Critical couplings of the tail 1/r⁸ outside a hard core in two dimensions, from Birman–Schwinger traces

In the continuum in two dimensions, H = −∇² − g v(r) (ħ = 1, mass ½), with v(r) = 1/r⁸ outside a hard core at r = 1, where the wavefunction vanishes. Bound states with |m| = 1 appear at couplings g₁ < g₂ < …. Bound the first two from the sums Tₙ = Σⱼ gⱼ⁻ⁿ, then repeat for |m| = 2 and for |m| = 3.

Bounds are rounded outwards (lower ones down, upper ones up). Percentages come from the printed numbers.

At zero energy the decaying radial function is f/r, with f″ − f′/r = −g v f and f(∞) = 1. It fits the core when the Jost function D(g) = f(1) vanishes. In f = Σ(−g)ⁿfₙ, with f₀ = 1, the step from v fₙ to fₙ₊₁ turns r^(−p) into r^(2−p)/((p − 2)p). With D = Σ(−g)ⁿdₙ:

v f₀ = 1/r⁸
f₁ = 1/(48r⁶)
d₁ = 1/48 ≈ 0.02083333
v f₁ = 1/(48r¹⁴)
f₂ = 1/(8064r¹²)
d₂ = 1/8064 ≈ 0.0001240079
v f₂ = 1/(8064r²⁰)
f₃ = 1/(2903040r¹⁸)
d₃ = 1/2903040 ≈ 3.444665×10⁻⁷
d₄ = 1/1811496960, d₅ = 1/1739037081600, d₆ ≈ 4.203442×10⁻¹⁶

Decimals are shown rounded, and later steps use unrounded values. D is the determinant Π(1 − g/gⱼ) of a positive kernel, so T₁ = d₁, T₂ = d₁T₁ − 2d₂, and so on by Newton's identities:

T₂ = 1/2304 − 1/4032 = 1/5376 ≈ 0.00018601190
T₃ = 1/258048 − 1/387072 + 1/967680 = 1/430080 ≈ 2.3251488×10⁻⁶
T₄ = 1/20643840 − 1/43352064 + 1/139345920 − 1/452874240 = 19/626196480 ≈ 3.0341914×10⁻⁸
T₅ ≈ 3.9923572×10⁻¹⁰, T₆ ≈ 5.2624821×10⁻¹²

Positivity means Tₙ^(−1/n) < g₁ < Tₙ₋₁/Tₙ. By Bonferroni's inequalities, the first zero of D cut off at order n is a lower bound for odd n and an upper one for even n. A validated node count gives 75.825062 < g₁ < 75.825063, and brackets give each printed bound's relative error, from the middle of that interval.

n | Tₙ^(−1/n) | Tₙ₋₁/Tₙ | zero at order n
1 | 48.0 (37%) | none | 48.0 (37%)
2 | 73.3 (3.3%) | 112.0 (48%) | none
3 | 75.48 (0.46%) | 80.0 (5.5%) | 73.7 (2.8%)
4 | 75.768 (0.075%) | 76.64 (1.1%) | 76.03 (0.27%)
5 | 75.814 (0.015%) | 76.00 (0.23%) | 75.814 (0.015%)
6 | 75.8231 (0.0026%) | 75.865 (0.053%) | 75.82552 (0.00060%)

Four traces also define a 2×2 Ritz problem, (T₁ − gT₂)(T₃ − gT₄) = (T₂ − gT₃)², or g² − 840g + 58240 = 0. Its roots G₁ ≈ 76.256 and G₂ ≈ 763.74 give g₁ ≤ 76.26, 1.9 times closer than T₃/T₄, and g₂ ≤ 764. Taking G₂⁻⁴ ≈ 2.94×10⁻¹² out of T₄ raises that trace's bound from 75.7685 to g₁ ≥ 75.7704, which removes 3.4% of its error. Taking G₁⁻² ≈ 0.00017197 out of T₂ gives g₂ ≥ 266, which is 19% below the node count's g₂ ≈ 327.55.

For |m| = 2, the divisor is (p − 2)(p + 2):
v f₀ = 1/r⁸
f₁ = 1/(60r⁶)
d₁ = 1/60 ≈ 0.01666667
v f₁ = 1/(60r¹⁴)
f₂ = 1/(11520r¹²)
d₂ = 1/11520 ≈ 0.00008680556
v f₂ = 1/(11520r²⁰)
f₃ = 1/(4561920r¹⁸)
d₃ = 1/4561920 ≈ 2.192059×10⁻⁷
d₄ = 1/3065610240
T₂ = 1/3600 − 1/5760 = 1/9600 ≈ 0.0001041667
T₃ = 1/576000 − 1/691200 + 1/1520640 = 1/1056000 ≈ 9.469697×10⁻⁷
T₄ = 1/63360000 − 1/110592000 + 1/273715200 − 1/766402560 = 43/4730880000 ≈ 9.089218×10⁻⁹
Then g² − 1056g + 98560 = 0, so 102.41 ≤ g₁ ≤ 103.48 and, from T₂, 304 ≤ g₂ ≤ 953.

For |m| = 3, the divisor is (p − 2)(p + 4):
v f₀ = 1/r⁸
f₁ = 1/(72r⁶)
d₁ = 1/72 ≈ 0.01388889
v f₁ = 1/(72r¹⁴)
f₂ = 1/(15552r¹²)
d₂ = 1/15552 ≈ 0.00006430041
v f₂ = 1/(15552r²⁰)
f₃ = 1/(6718464r¹⁸)
d₃ = 1/6718464 ≈ 1.488435×10⁻⁷
d₄ = 1/4837294080
T₂ = 1/5184 − 1/7776 = 1/15552 ≈ 0.00006430041
T₃ = 1/1119744 − 1/1119744 + 1/2239488 = 1/2239488 ≈ 4.465306×10⁻⁷
T₄ = 1/161243136 − 1/241864704 + 1/483729408 − 1/1209323520 = 1/302330880 ≈ 3.307634×10⁻⁹
Then g² − 1296g + 155520 = 0, so 131.86 ≤ g₁ ≤ 133.9 and, from T₂, 343 ≤ g₂ ≤ 1163.

In these two cases node counts give g₁ ≈ 102.55 and 132.14, and g₂ ≈ 383.80 and 442.97, so g₂/g₁ goes from 4.32 to 3.74 and 3.35. Bargmann's 1/T₁ now falls short of g₁ by 41% and 46%, and T₂^(−1/2) by 4.5% and 5.6%. Since 133.9 < 266, the first |m| = 3 level binds before the second |m| = 1 level.